Delsarte–Yudin and Cohn–Woo three-point bounds for 37 particles on the sphere S⁵ with the Coulomb repulsion 1/r

N = 37 classical particles lie on the unit sphere in ℝ⁶, and r is the chord between two. The energy E sums 1/r over all 666 pairs, and E₀ is its minimum.

Bounds are rounded outwards (lower ones down, upper ones up). The percentages that pairs and triples leave or close come from the printed bounds.

With t = x·y = 1 − r²/2, a pair has f(t) = 1/(2 − 2t)^(1/2). The zonal polynomials of S⁵ are P₁ = t, P₂ = (6t² − 1)/5, P₃ = (8t³ − 3t)/5, P₄ = (80t⁴ − 48t² + 3)/35, P₅ = (24t⁵ − 20t³ + 3t)/7, … By the addition theorem, each structure factor S_k = 1 + (2/37) Σ_pairs P_k(t) is a sum of squares. For h = Σ c_k P_k,
E = 684.5 c₀ − 18.5 h(1) + Σ_pairs (f − h) + 18.5 Σ_(k≥1) c_k S_k,
so E₀ ≥ 684.5 c₀ − 18.5 h(1) if h ≤ f and c₁, c₂, … ≥ 0.

Where should h touch f? The uniform moments are ⟨t^j⟩ = 0, 1/6, 0, 1/16, 0, … If S₁ to S_m vanished, a particle's 36 partners would have Σ t^j = 37⟨t^j⟩ − 1 = −1, 31/6, −1, 21/16, −1, … up to j = m. Rule m, the Gauss or Radau quadrature for these sums, puts w partners at each root t of a polynomial. As f's derivatives are nonnegative, its Hermite interpolant there is an h ≤ f. Each has c_k ≥ 0, and proves E₀ ≥ 18.5 Σ w f. The last column is the rule's own 1 + Σ w P_(m+1)(t), which no real configuration can make negative. All entries are calculated from the unrounded t and w.
m | polynomial | t (w) | f(t) | lower bound | S_(m+1)
1 | 36t + 1 | −1/36 (36) | 0.6975 | 464.5 | −6.2
2 | (t + 1)(42t − 5) | −1 (4.72), 0.119 (31.28) | 0.5000, 0.7534 | 479.60 | −5.9
3 | 36t² + 6t − 5 | −0.465 (15.38), 0.299 (20.62) | 0.5842, 0.8443 | 488.27 | −0.98
4 | (t + 1)(40t² + 2t − 5) | −1 (0.75), −0.379 (16.74), 0.329 (18.51) | 0.5000, 0.6021, 0.8635 | 489.102 | 0.66
At m = 5, 16t³ + 24t² − 3 has a root outside (−1, 1). Rule 4 has S₆ = 3.5, S₇ = −0.099, S₈ = 0.68, S₉ = 0.43, S₁₀ = 2.1. Imposing S_k ≥ 0 up to k = 18 gives 489.107.

For an explicit h of degree 4, round the nodes to −1, −0.4, −0.4, 0.3, 0.3 (doubled where h is tangent). Calculated unrounded and shown to 6 decimals, f's divided differences are
order 0: 0.5, 0.597614, 0.597614, 0.845154, 0.845154
order 1: 0.162691, 0.213434, 0.353629, 0.603682
order 2: 0.084572, 0.200278, 0.357219
order 3: 0.089005, 0.224201
order 4: 0.103997
h = 0.5 + 0.162691(t + 1) + 0.084572(t + 1)(t + 0.4) + 0.089005(t + 1)(t + 0.4)² + 0.103997(t + 1)(t + 0.4)²(t − 0.3)
= 0.705768 + 0.353224t + 0.288459t² + 0.245t³ + 0.103997t⁴
= 0.760345 + 0.445099 P₁ + 0.292381 P₂ + 0.153125 P₃ + 0.045499 P₄.
Here f − h = (t + 1)(t + 0.4)²(t − 0.3)² f⁽⁵⁾(ξ)/120 ≥ 0, h(1) = 1.696449 and E₀ ≥ 489.07.

Could real particles follow rule 4? Call its shells A, B, C. The polynomials ℓ_a = Σ ℓ_ak P_k that are 1 on shell a and 0 on the others are 0.0505 + 0.0606 P₁ + 1.0101 P₂, 0.37 − 1.5244 P₁ − 1.8944 P₂, 0.5795 + 1.4637 P₁ + 0.8843 P₂. Sums of their products would be uniform averages, so a pair in shell c, at t, would carry 37 Σ ℓ_ak ℓ_bk P_k(t)/n_k − ℓ_a(1)δ_bc − ℓ_b(1)δ_ac triangles with the other sides a and b, where n_k = 1, 6, 20 counts harmonics. The table uses the unrounded t and ℓ, and takes each triangle on one of its sides.
ab on c | Gram determinant | count
AA on A | −4 | −0.283
AB on A | −1.903 | 0.77
AC on A | −0.45 | −0.739
BB on A | −0.576 | −2.625
BC on A | −0.003 | 18.594
CC on A | −0.434 | 0.659
BB on B | 0.459 | 5.545
BC on B | 0.698 | 10.311
CC on B | 0.557 | 7.372
CC on C | 0.746 | 10.821
The count is negative for AA on A, AC on A and BB on A. The count is positive, although a negative determinant forbids the triangle, for AB on A, BC on A and CC on A.

For three distinct particles x, y, z let u = x·y, v = x·z, p = y·z − uv and q = (1 − u²)(1 − v²). The zonal polynomials of the azimuths about x become Q₀ = 1, Q₁ = p, Q₂ = (5p² − q)/4, Q₃ = (7p³ − 3pq)/4, Q₄ = (21p⁴ − 14p²q + q²)/8, Q₅ = (33p⁵ − 30p³q + 5pq²)/8, … Averaged over triples, M_k[i, j] = 35⟨u^i v^j Q_k⟩ + ⟨u^(i+j) (1 − u²)^k⟩ is positive semidefinite, by the same addition theorem, and the Gram determinant requires q ≥ p². A semidefinite program adds this up to total degree D, and interval arithmetic verifies its bound.
D | moments | nearest shells t (w) with w > 0.06, uncertified | lower bound | seconds
8 | 40 | −1 (0.2), −0.91 (0.8), −0.37 (16.6), 0.33 (18), 0.43 (0.4) | 489.156 | 0.3
10 | 66 | −1 (0.5), −0.84 (0.6), −0.39 (13.8), −0.25 (3), 0.33 (18.1) | 489.214 | 1.1
12 | 101 | …, −0.69 (0.9), −0.47 (3.3), −0.33 (13), 0.17 (1), 0.34 (17.2) | 489.239 | 4.3
14 | 146 | …, −0.63 (1.5), −0.36 (15), −0.13 (0.6), 0.19 (1.5), 0.34 (16.7) | 489.258 | 12
16 | 203 | …, −0.38 (8.3), −0.3 (7), 0.07 (0.9), 0.32 (8.4), 0.36 (9.1) | 489.270 | 30

The best of 1000 numerical descents has, numerically, 6 kinds of site (10 + 10 + 10 + 5 + 1 + 1), with t from −1 to 0.470. Its verified energy gives 489.270 ≤ E₀ ≤ 489.449. Random positions average 516.86, so the correlation energy (the amount that the upper bound saves) is 27.41. Pairs alone leave 1.2% of the correlation energy. Triples close 14.3% of that at D = 8, 31.3% at D = 10, 38.6% at D = 12, 44.2% at D = 14 and 47.7% at D = 16, leaving 0.65%.

At D = 10 the gain over pairs (uncertified) falls to 87% without M₀, 16% without M₁, 41% without M₂ and 25% without M₃. It stays above 95% without any one of q ≥ p², M₄ and M₅. At D = 16, S₁ to S₈ are 0, 0.00057, 0, 0.068, 0.77, 3.1, 0.27, 0.70 in the relaxed optimum (where 0 means under 10⁻⁴) and 3.4×10⁻⁹, 0.0031, 0.0080, 0.11, 0.82, 3.0, 0.26, 0.78 in the trial. On the trial, the certificate's slack comes from penalized triangles (31%), M₃ (24%), M₂ (19%), M₄ (10%), M₁ (7%), M₇ (6%) and smaller terms (3%). No pair's slack can exceed the gap, so interval bounds on it show that a ground state has every r ≥ 0.37.